Relaxation rate of a facilitated spin chain with a softened constraint

In equilibrium the sites of an infinite chain independently hold 0 or 1, with probabilities 1/4 and 3/4. Site i is redrawn at rate 1 if at least one of the sets {i + 1} and {i + 2} holds only 1's, and at rate 1/4 otherwise. Bound the generator's gap Δ.

All bounds are rounded outwards (lower ones down, upper ones up). The percentage width comes from the printed bounds, as does the percentage after “at least”, which is rounded down.

Minus the generator is H = Σhᵢ, where hᵢ = g(1 − average over site i), and the rate g depends on the context, which is written with a dot for that site. Comparison with independent sites gives Δ ≥ 1/4.

On 2 free sites (in parentheses) between fixed ones, the nonzero blocks of H are
(00,01,10,11)00: [[6,−3,−3,0], [−1,13,0,−12], [−1,0,4,−3], [0,−4,−1,5]]/16, characteristic polynomial x(4x − 1)(64x² − 96x + 29), eigenvalues 0, 1/4, (6 − √7)/8, (6 + √7)/8
(00,01,10,11)01: [[15,−12,−3,0], [−4,16,0,−12], [−1,0,13,−12], [0,−4,−4,8]]/16, characteristic polynomial x(x − 1)(16x² − 36x + 17), eigenvalues 0, (9 − √13)/8, 1, (9 + √13)/8
(00,01,10,11)10 (and 1 more with this spectrum): [[6,−3,−3,0], [−1,4,0,−3], [−1,0,4,−3], [0,−1,−1,2]]/4, eigenvalues 0, 1 (×2), 2

On 3 free sites, the slowest blocks of H are
(000,001,010,011,100,101,110,111)00: [[9,−3,−3,0,−3,0,0,0], [−1,25,0,−12,0,−12,0,0], [−1,0,16,−3,0,0,−12,0], [0,−4,−1,17,0,0,0,−12], [−1,0,0,0,7,−3,−3,0], [0,−4,0,0,−1,17,0,−12], [0,0,−4,0,−1,0,8,−3], [0,0,0,−4,0,−4,−1,9]]/16, eigenvalues 0, 1/4, (6 − √7)/8, 0.592, 1.04, …
(000,001,010,011,100,101,110,111)01: [[18,−12,−3,0,−3,0,0,0], [−4,28,0,−12,0,−12,0,0], [−1,0,25,−12,0,0,−12,0], [0,−4,−4,20,0,0,0,−12], [−1,0,0,0,16,−12,−3,0], [0,−4,0,0,−4,20,0,−12], [0,0,−4,0,−1,0,17,−12], [0,0,0,−4,0,−4,−4,12]]/16, characteristic polynomial x(x − 1)(4x − 5)(16x² − 36x + 17)(256x³ − 1344x² + 2180x − 1041), eigenvalues 0, (9 − √13)/8, 0.854, 1, 5/4, …

A short certificate, checked exactly, is M = 0.05{h₁,h₂} + 0.95{h₂,h₃} + {h₁,h₃} + ΣᵢΣ_P aᵢ(P) g(P) Pᵢ ≥ 0, where h = Σg(P) P, with one projector P for each context:
context | g | a₁, a₂, a₃ | g − Σa
·00 | 1/4 | −0.3, −0.21, 0.01 | 0.75
·01 | 1 | 0.6, −0.4, 0.05 | 0.75
·10 | 1 | −0.15, 0.37, 0.03 | 0.75
·11 | 1 | 0.03, 0.2, 0.02 | 0.75
The anticommutators have total weight 1 at each distance up to 2, as in H², and farther terms commute and have products ≥ 0. So the translates of M add up to at most H² − 0.75H, and Δ ≥ 0.75.

Upper bounds. A test function Σₓe^(ikx)uₓ gives Δ ≤ f/S, its Dirichlet form over its variance, per site. Below, [w] is 1 where the string w occurs and 0 elsewhere. For u = [0] at k = 0, f sums probability × rate × |change|² over one direction of each move that contributes: (1→0)00 3/64 × 1/16 × 1; (1→0)01 9/64 × 1/4 × 1; (1→0)1 9/16 × 1/4 × 1. S is the Fourier sum of the covariances at all distances, and both come from unrounded values. The best few distinct bounds from each length of string, with k the best multiple of π/2 or π/3 for each u:
u | mean | covariance at distance 0, 1, … | k | S | f | Δ ≤
[0] | 1/4 | 3/16 | 0 | 3/16 | 183/1024 | 61/64
[10] | 3/16 | 39/256, −9/256 | π | 57/256 | 939/4096 | 313/304
[11] | 9/16 | 63/256, 27/256 | 0 | 117/256 | 1989/4096 | 17/16
[101] | 9/64 | 495/4096, −81/4096, 27/4096 | π | 711/4096 | 3069/16384 | 341/316
[111] | 27/64 | 999/4096, 567/4096, 243/4096 | 0 | 2619/4096 | 12231/16384 | 453/388
[1111] | 81/256 | 0.216, 0.137, 0.0779, 0.0334 | 0 | 46737/65536 | 59859/65536 | 739/577
[11111] | 243/1024 | 0.181, 0.122, 0.0772, 0.0438, … | 0 | 0.704 | 0.988 | 1.41
[111111] | 729/4096 | 0.146, 0.102, 0.0684, 0.0434, … | 0 | 0.644 | 0.989 | 1.54
Optimizing u on 2, 3, 7, 9 sites (2, 4, 64, 256 parameters, 0.7 s) gives Δ ≤ 0.946, 0.9043, 0.896661, 0.896653.

Lower bounds. Let εₘ be the least nonzero level of m consecutive terms with the worst fixed boundary. Terms more than 2 apart commute, so their products are ≥ 0, and ‖h‖ ≤ 1. Squaring the block and adding its translates, as Knabe did, then gives Δ ≥ (mεₘ − 2²)/(m − 2), which no length below makes positive. More flexibly, a semidefinite program makes Σᵢⱼhᵢhⱼ/(m − |i − j|) − γΣhᵢ/m + Y⊗1 − 1⊗Y ≥ 0 on the block, where Y acts on the excited states of m − 1 terms, within each class of strings that they connect. Over all translates Y cancels and only distant products are missing, so H² ≥ γH and Δ ≥ γ.
m | largest matrix | εₘ ≥ | that boundary | unknowns in Y | γ | seconds
3 | 8 | 1/4 | …00 | 24 | 0.792 | 0.03
4 | 16 | 1/4 | …00 | 112 | 0.8884 | 0.05
5 | 32 | 1/4 | …00 | 480 | 0.89636 | 0.2
6 | 64 | 1/4 | …00 | 1984 | 0.896618 | 3
7 | 128 | 0.249999 | …00 | – | not run | 0.05
8 | 256 | 0.249999 | …00 | – | not run | 0.2

What mattered at m = 6. Each version of that inequality is limited by a worst block state (uncertified), whose products at distance 0, 1, … add up to about the best γ, in units of its energy. With Y = 0 it has ≈0, ≈0, ≈0, ≈0, ≈0, 100% of its energy on successive terms, whereas Y forces equal shares.
version | % of its energy in the leading contexts | products by distance | γ
Y = 0 | ·00: 100 | 0.250, ≈0, ≈0, ≈0, ≈0, ≈0 | 0.249
no products beyond distance 2 | ·00: 59, ·01: 15, ·11: 14, ·10: 12 | 0.560, 0.174, 0.104 | 0.837
full | ·11: 44, ·01: 27, ·10: 20, ·00: 9 | 0.930, 0.014, −0.053, 0.005, 0.001, 0.0001 | 0.896618

So 0.896618 ≤ Δ ≤ 0.896653, a width of 0.0039% of the upper bound. The level ε₈ ≤ 0.250001, with ≈0, ≈0, ≈0, ≈0, ≈0, ≈0, ≈0, 100% of its energy on successive terms, lies at least 72% below Δ: the ends put it inside the bulk gap.